Quantum Max Cut on a graph with 14 vertices and 18 edges

On 14 qubits, hᵢⱼ = (1 − SWAPᵢⱼ)/2 projects on a singlet. Bound the top eigenvalue λ of Σ hᵢⱼ over the 18 edges 1–2, 1–14, 2–3, 2–14, 3–4, 4–5, 4–6, 5–6, 6–7, 7–8, 7–9, 8–9, 9–10, 10–11, 11–12, 11–13, 12–13, 13–14.

Bounds are rounded outwards (lower ones down, upper ones up). Percentages come from the printed bounds, and the share of λ that the matching achieves is rounded down.

Any state's score bounds λ from below. A maximum cut, {1,3,5,6,8,9,11,12,14} | {2,4,7,10,13}, misses 1–14, 5–6, 8–9, 11–12, and scores 14/2 as a product state. Singlets on the matching 1–14, 2–3, 4–5, 6–7, 8–9, 10–11, 12–13 leave 1/4 on the other edges, and score 7 + 11/4 = 9.75.

From above, a star of d edges has Σh ≤ (d+1)/2, so the positive parts of 2⟨h⟩ − 1 form a fractional matching. Its dual, yᵢ + yⱼ ≥ 1 with y = 1/2 on every vertex, gives λ ≤ (18 + 7)/2 = 12.5.

Squares of Hermitian operators are nonnegative, and expand by h² = h and {hᵢⱼ, hᵢₖ} = (hᵢⱼ + hᵢₖ − hⱼₖ)/2. Images are under the 4 symmetries generated by (1 5)(2 4)(6 14)(7 13)(8 12)(9 11) and (1 8)(2 9)(3 10)(4 11)(5 12)(6 13)(7 14).
  (3 − 2(h₂,₃ + h₃,₄))² = 9 − 6(h₂,₃ + h₃,₄) − 2h₂,₄, weight 1, 2 images
  (3 − 2(h₁,₂ + h₁,₁₄ + h₂,₁₄))² = 9 − 6(h₁,₂ + h₁,₁₄ + h₂,₁₄), weight 1, 4 images
The weighted sum is ≥ 0, with constant 2×9 + 4×9 = 54. Dropping non-edges, each coefficient of −h should reach 6:
  1–2, 4–5, 8–9, 11–12: 6
  1–14, 5–6, 7–8, 12–13: 6
  2–3, 3–4, 9–10, 10–11: 6
  2–14, 4–6, 7–9, 11–13: 6
  6–7, 13–14: 0, short by 6 each
Since h ≤ 1, λ ≤ (54 + 12)/6 = 11.

Diagonalization certifies 10.2455 ≤ λ ≤ 10.2456. Measured from the lower end, the stars are 22% off and these squares 7.4%. At level k of a hierarchy, a semidefinite program finds the best sum of squares of degree-k polynomials in Paulis or swaps:
  Pauli level 1 (28 moments): λ ≤ 13.5001, 32% off
  swap level 1 (823 moments, 0.5 s): λ ≤ 10.4712, 2.2% off
  Pauli level 2 (823 moments, 1 s): λ ≤ 10.2933, 0.47% off
  swap level 1 plus products of two edges (2495 moments, 8 s): λ ≤ 10.2474, 0.019% off

Uncertified ⟨h⟩ at swap level 1 (in brackets, the top eigenstate), for one edge of each symmetry class: 0.67 (0.67) on 1–2, 0.48 (0.54) on 1–14, 0.72 (0.71) on 2–3, 0.31 (0.22) on 2–14, 0.87 (0.83) on 6–7.

Total spin 7 scores 0. For each lower total spin S, the top eigenvalue, and its bound from swap level 1 with ⟨hS²⟩ = S(S+1)⟨h⟩ imposed:
  S = 6, irrep [13,1], dimension 14 − 1 = 13: x/2 ≈ 2.433, where x³ − 7x² + 11x − 3 = 0; bound 2.580
  S = 5, irrep [12,2], dimension 91 − 14 = 77: 4.780; bound 5.093
  S = 4, irrep [11,3], dimension 364 − 91 = 273: 6.808; bound 7.235
  S = 3, irrep [10,4], dimension 1001 − 364 = 637: 8.449; bound 8.831
  S = 2, irrep [9,5], dimension 2002 − 1001 = 1001: 9.495; bound 9.968
  S = 1, irrep [8,6], dimension 3003 − 2002 = 1001: 10.099; bound 10.444
  S = 0, irrep [7,7], dimension 3432 − 3003 = 429: 10.246; bound 10.465
Only S = 0 and 1 have bounds reaching λ.

By the printed squares alone, the matching achieves 9.75/11 ≥ 88.6% of λ.